Weighted clusters for the mixed-spin (1/2, 1) Heisenberg model on a modulated square-octagon lattice, J = (1, 0.4, 0.2)

Spins 1/2 (A sites) and 1 (B sites) sit on an infinite square-octagon lattice with a periodic pattern of couplings. Its 2D cell has four sites (A1, A2, B1, B2), and A2(0,−1) is A2 shifted by (0,−1) cells. Each cell's six bonds form three symmetry classes:
class 1, J₁ = 1: A1–A2(0,−1) (making dimers)
class 2, J₂ = 0.4: A1–B1, A1–B2, A2–B1, A2–B2 (making squares)
class 3, J₃ = 0.2: B1–B2(−1,0) (making dimers)
H = Σ J Sᵢ·Sⱼ counts each bond once, with ħ = 1. Bound the ground-state energy per site, e.

Bounds are rounded outwards (lower ones down, upper ones up). Gaps and percentages come from the printed numbers.

Let c₁, c₂, c₃ be the means of ⟨S·S⟩ over each class. Then e = 0.25 c₁ + 0.4 c₂ + 0.05 c₃. Adding angular momenta shows c₁ + c₂ ≥ −5/4 on a two-arm star (A1, A2(0,−1), B1), c₂ + c₃ ≥ −5/2 on a two-arm star (B1, A1, B2(−1,0)) and c₁ + 2c₂ ≥ −7/4 on a three-arm star (A1, A2(0,−1), B1, B2). Multiplying by 0.15, 0.05 and 0.1 and summing gives e ≥ −0.4875.

Any state bounds e from above. These repeat a unit along the given cell vectors, perhaps with commuting or disjoint gates on top, so that interval arithmetic can evaluate them on the infinite lattice.
optimized unit | repeated by | e ≤
eight unentangled spins | (1,1) (1,−1) | −0.3125 + 10⁻⁶
eight spins with 12 commuting gates exp(−iθSᶻSᶻ), one a bond, in local axes | (1,1) (1,−1) | −0.3974
two 8-site clusters | (2,0) (0,2) | −0.3835
two 8-site clusters joined by eight 2-site gates | (2,0) (0,2) | −0.4074

For Anderson's cluster bound, spread one cell's total couplings, 1 for c₁, 1.6 for c₂ and 0.2 for c₃, over the matching terms in a cluster, to make an operator W. Averaged over its symmetry copies, ⟨W⟩ = 4e in the ground state, so e ≥ λ/4 for its lowest eigenvalue λ. The weights can be tuned, and other terms added with weights that cancel over equivalent places, since neither changes that average. These are six of 37 clusters tried with tuned weights, each the best trade-off of bound and simplicity in its size range, except VI, picked as a weaker contrast:
I, a class-2 bond with three of its four neighbours: A1, B1, B2, A2(0,−1), B2(−1,0)
II, B1 with its three neighbours and three further sites: B1, B2(−1,0), A1, A2, B2, A1(0,1), A2(0,−1)
III, B1 with its three neighbours and five further sites: B1, B2(−1,0), A1, A2, B2, A1(−1,0), A2(−1,0), A1(0,1), A2(0,−1)
IV, B1 with its three neighbours and six further sites: B1, B2(−1,0), A1, A2, B2, B1(1,0), A1(−1,0), A2(−1,0), A1(0,1), A2(0,−1)
V, a class-1 bond with its four neighbours and four further sites: A1, A2(0,−1), B1, B2, B1(0,−1), B2(0,−1), B1(1,0), B2(−1,0), B1(1,−1), B2(−1,−1)
VI, a class-3 bond with its four neighbours and four further sites: B1, B2(−1,0), A1, A2, A1(−1,0), A2(−1,0), A1(0,1), A2(0,−1), A1(−1,1), A2(−1,−1)

The table has certified lower bounds on e, with the number of free weights in brackets. The gap is from a row's best bound to the best trial state's energy, relative to that energy's magnitude, 0.4074.
cluster | sites | bonds by class | equal weights | tuned weights | added pair terms | added four-site terms | gap | seconds
I | 5 | 1+2+1 | −0.4471 | −0.4467 (1) | −0.4461 (2) | −0.4461 (3) | 9.5% | <0.1
II | 7 | 2+4+1 | −0.4413 | −0.4399 (1) | −0.4385 (2) | −0.4385 (10) | 7.6% | 0.2
III | 9 | 2+6+1 | −0.4513 | −0.4342 (2) | −0.4317 (5) | −0.4317 (21) | 6.0% | 0.4
IV | 10 | 2+6+2 | −0.4634 | −0.4332 (3) | −0.4315 (11) | −0.4314 (67) | 5.9% | 2
V | 10 | 1+4+4 | −0.4296 | none free | −0.4293 (2) | not run | 5.4% | 1
VI | 10 | 4+4+1 | −0.4755 | none free | −0.4721 (1) | none free | 16% | 0.1
On V, tuned weights close none of the gap from −0.4296 and added pair terms 1.4%. The 9 sites of III beat the 10 of VI by 0.0404.

Number the sites of V from 1 to 10. Each row's terms share its weight evenly.
for | terms | weight
c₁ | 1–2 | 1
c₂ | 1–3, 1–4, 2–5, 2–6 | 1.6
c₃ | 3–8, 4–7, 5–10, 6–9 | 0.2
For total Sᶻ = 0, 1, 2, 3, 4, W's lowest levels are −1.7183, −1.7063, −1.6785, −1.6275, −1.5506, and no other sector goes below the least of them. Interval Cholesky factorization proves W ≥ −1.7183, so e ≥ −0.4296.

That optimum still tells apart operators that the lattice makes equivalent. Added terms equalize the set below, the best of up to four tried, using one of the two further free weights.
added terms | mean beforehand | weight
S·S on 3–5, 4–6 | −0.969 | 0.01
S·S on 7–9, 8–10 | −1.110 | −0.01
The three earlier weights are now 1, 1.6, 0.2. With this rounding, W ≥ −1.7173, so e ≥ −0.4294, a gain of 0.0002. The table's −0.4293 comes from a separate certificate, with both free weights tuned to seven decimals.

The best lower bound is the table's entry for V with added pair terms, whose certificate isn't printed. So −0.4293 ≤ e ≤ −0.4074, which is 0.0949 to 0.1168 below the unentangled state's −0.3125. Quantum Monte Carlo on 1024 sites at temperature 1/20 gives an uncertified −0.4113 ± 0.0001, 82% of the way from the lower bound to the upper.
uncertified mean | optimum of cluster V | best trial state | difference × coefficient in e
c₁ | −0.3902 | −0.4111 | −0.0052
c₂ | −0.6433 | −0.5996 | 0.0175
c₃ | −1.4888 | −1.2961 | 0.0096
The last column adds up to 0.0219, which is cluster V's gap.

Retuning cluster IV, without added terms, at other values of J₃ gives these bounds, beside its uncertified means:
J₃ | e ≥ | c₁ | c₂ | c₃
−0.4 | −0.4571 | −0.42 | −0.64 | 0.93
−0.2 | −0.4110 | −0.41 | −0.65 | 0.91
0 | −0.3664 | −0.40 | −0.67 | −0.21
0.4 | −0.5092 | −0.48 | −0.58 | −1.58
0.6 | −0.5906 | −0.52 | −0.53 | −1.67
1 | −0.7641 | −0.59 | −0.42 | −1.79
Used as a trial state at another J₃, the original ground state has energy e + (0.25 c₃)(J₃ − 0.2), which can't be below that row's bound. Since e ≤ −0.4074, J₃ = 1 gives c₃ ≥ (−0.7641 + 0.4074)/0.2 ≥ −1.784 and J₃ = 0 gives c₃ ≤ (−0.3664 + 0.4074)/(−0.05) ≤ −0.820.